Relaxation rate of a kinetically constrained three-state chain

In equilibrium the sites of an infinite chain independently hold 0, 1 or 2, with probabilities 1/6, 1/2 and 1/3. Site i is redrawn at rate 1 in the surroundings 0·1, 0·2, 1·1, 1·2, 2·1 and at rate 2 in the surroundings 1·0 (the dot is site i), and is frozen otherwise. Bound the generator's gap Δ.

All bounds are rounded outwards (lower ones down, upper ones up). The percentage width comes from the printed bounds.

Minus the generator is H = Σhᵢ, where hᵢ = g(1 − average over site i), and the rate g depends on the context, which is written with a dot for that site. A site with 1 on its right is always mobile, so that string can spread to free any site, and only constants are invariant.

On 2 free sites (in parentheses) between fixed ones, the slowest blocks of H are
2(00,01,02,10,11,12,20,21,22)1: [[5,−3,−2,0,0,0,0,0,0], [−1,8,−2,0,−3,0,0,−2,0], [−1,−3,4,0,0,0,0,0,0], [0,0,0,5,−3,−2,0,0,0], [0,−1,0,−1,6,−2,0,−2,0], [0,0,0,−1,−3,4,0,0,0], [0,0,0,0,0,0,5,−3,−2], [0,−1,0,0,−3,0,−1,7,−2], [0,0,0,0,0,0,−1,−3,4]]/6, characteristic polynomial x(x − 1)⁴(2x² − 4x + 1)², eigenvalues 0, (2 − √2)/2 (×2), 1 (×4), (2 + √2)/2 (×2)
2(00,01,02,10,11,12,21)2: [[5,−3,−2,0,0,0,0], [−1,8,−2,0,−3,0,−2], [−1,−3,4,0,0,0,0], [0,0,0,5,−3,−2,0], [0,−1,0,−1,6,−2,−2], [0,0,0,−1,−3,4,0], [0,−1,0,0,−3,0,4]]/6, characteristic polynomial x(x − 1)²(6x² − 12x + 5)(2x² − 4x + 1), eigenvalues 0, (2 − √2)/2, (6 − √6)/6, 1 (×2), (6 + √6)/6, …

Upper bounds. A test function Σₓe^(ikx)uₓ gives Δ ≤ f/S, its Dirichlet form over its variance, per site. Below, [w] is 1 where the string w occurs and 0 elsewhere. For u = [222] at k = 0, f sums probability × rate × |change|² over one direction of each move that contributes: 0(2→0)22 1/162 × 1/6 × 1; 0(2→1)22 1/162 × 1/2 × 1; 1(2→0)22 1/54 × 1/6 × 1; 1(2→1)22 1/54 × 1/2 × 1; 22(2→0)1 1/54 × 1/6 × 1; 22(2→1)1 1/54 × 1/2 × 1. S is the Fourier sum of the covariances at all distances. The best few distinct bounds from each length of string, with k the best multiple of π/2 or π/3 for each u:
u | mean | covariance at distance 0, 1, … | k | S | f | Δ ≤
[0] | 1/6 | 5/36 | 0 | 5/36 | 10/81 | 8/9
[20] | 1/18 | 17/324, −1/324 | π | 19/324 | 13/216 | 39/38
[22] | 1/9 | 8/81, 2/81 | 0 | 4/27 | 7/81 | 7/12
[220] | 1/54 | 53/2916, −1/2916, −1/2916 | π/2 | 55/2916 | 31/1944 | 93/110
[222] | 1/27 | 26/729, 8/729, 2/729 | 0 | 46/729 | 7/243 | 21/46
Optimizing u on 1, 2, 3, 4, 5 sites (2, 6, 18, 54, 162 parameters, 0.09 s) gives Δ ≤ 8/9, 0.549, 0.364, 0.300, 0.262 at k = 0.

Lower bounds. Let εₘ be the least nonzero level of m consecutive terms with the worst fixed boundary. Terms more than 1 apart commute, so their products are ≥ 0, and ‖h‖ ≤ 2. Squaring the block and adding its translates, as Knabe did, then gives Δ ≥ (mεₘ − 2)/(m − 1), which no length below makes positive. More flexibly, a semidefinite program makes Σᵢⱼhᵢhⱼ/(m − |i − j|) − γΣhᵢ/m + Y⊗1 − 1⊗Y ≥ 0 on the block, where Y acts on the excited states of m − 1 terms, within each class of strings that they connect. Over all translates Y cancels and only distant products are missing, so H² ≥ γH and Δ ≥ γ.
m | largest matrix | εₘ ≥ | that boundary | unknowns in Y | γ | seconds
2 | 9 | 0.2928 | 2…1 | 18 | fails (≈ −0.41) | 0.02
3 | 27 | 0.1612 | 2…1 | 260 | 0.0187 | 0.1
4 | 81 | 0.1190 | 2…1 | 2868 | 0.0530 | 8
5 | 243 | 0.0979 | 2…1 | – | not run | 0.4

What mattered at m = 3. Each version of that inequality is limited by a worst block state (uncertified), whose products at distance 0, 1, … add up to about the best γ, in units of its energy. With Y = 0 it has 27, 51, 22% of its energy on successive terms, whereas Y forces equal shares.
version | % of its energy in the leading contexts | products by distance | γ
Y = 0 | 1·0: 78, 1·2: 15, 1·1: 6, 2·1: 1, the rest: <1 | 1.785, −2.304, 0.154 | none
no products beyond distance 1 | 1·0: 50, 2·1: 20, 1·1: 11, 1·2: 8, the rest: 11 | 1.498, −1.715 | none
full | 2·1: 49, 1·0: 19, 1·2: 14, 1·1: 9, the rest: 9 | 1.1885, −1.2264, 0.0566 | 0.0187

So 0.0530 ≤ Δ ≤ 0.262, a width of 80% of the upper bound.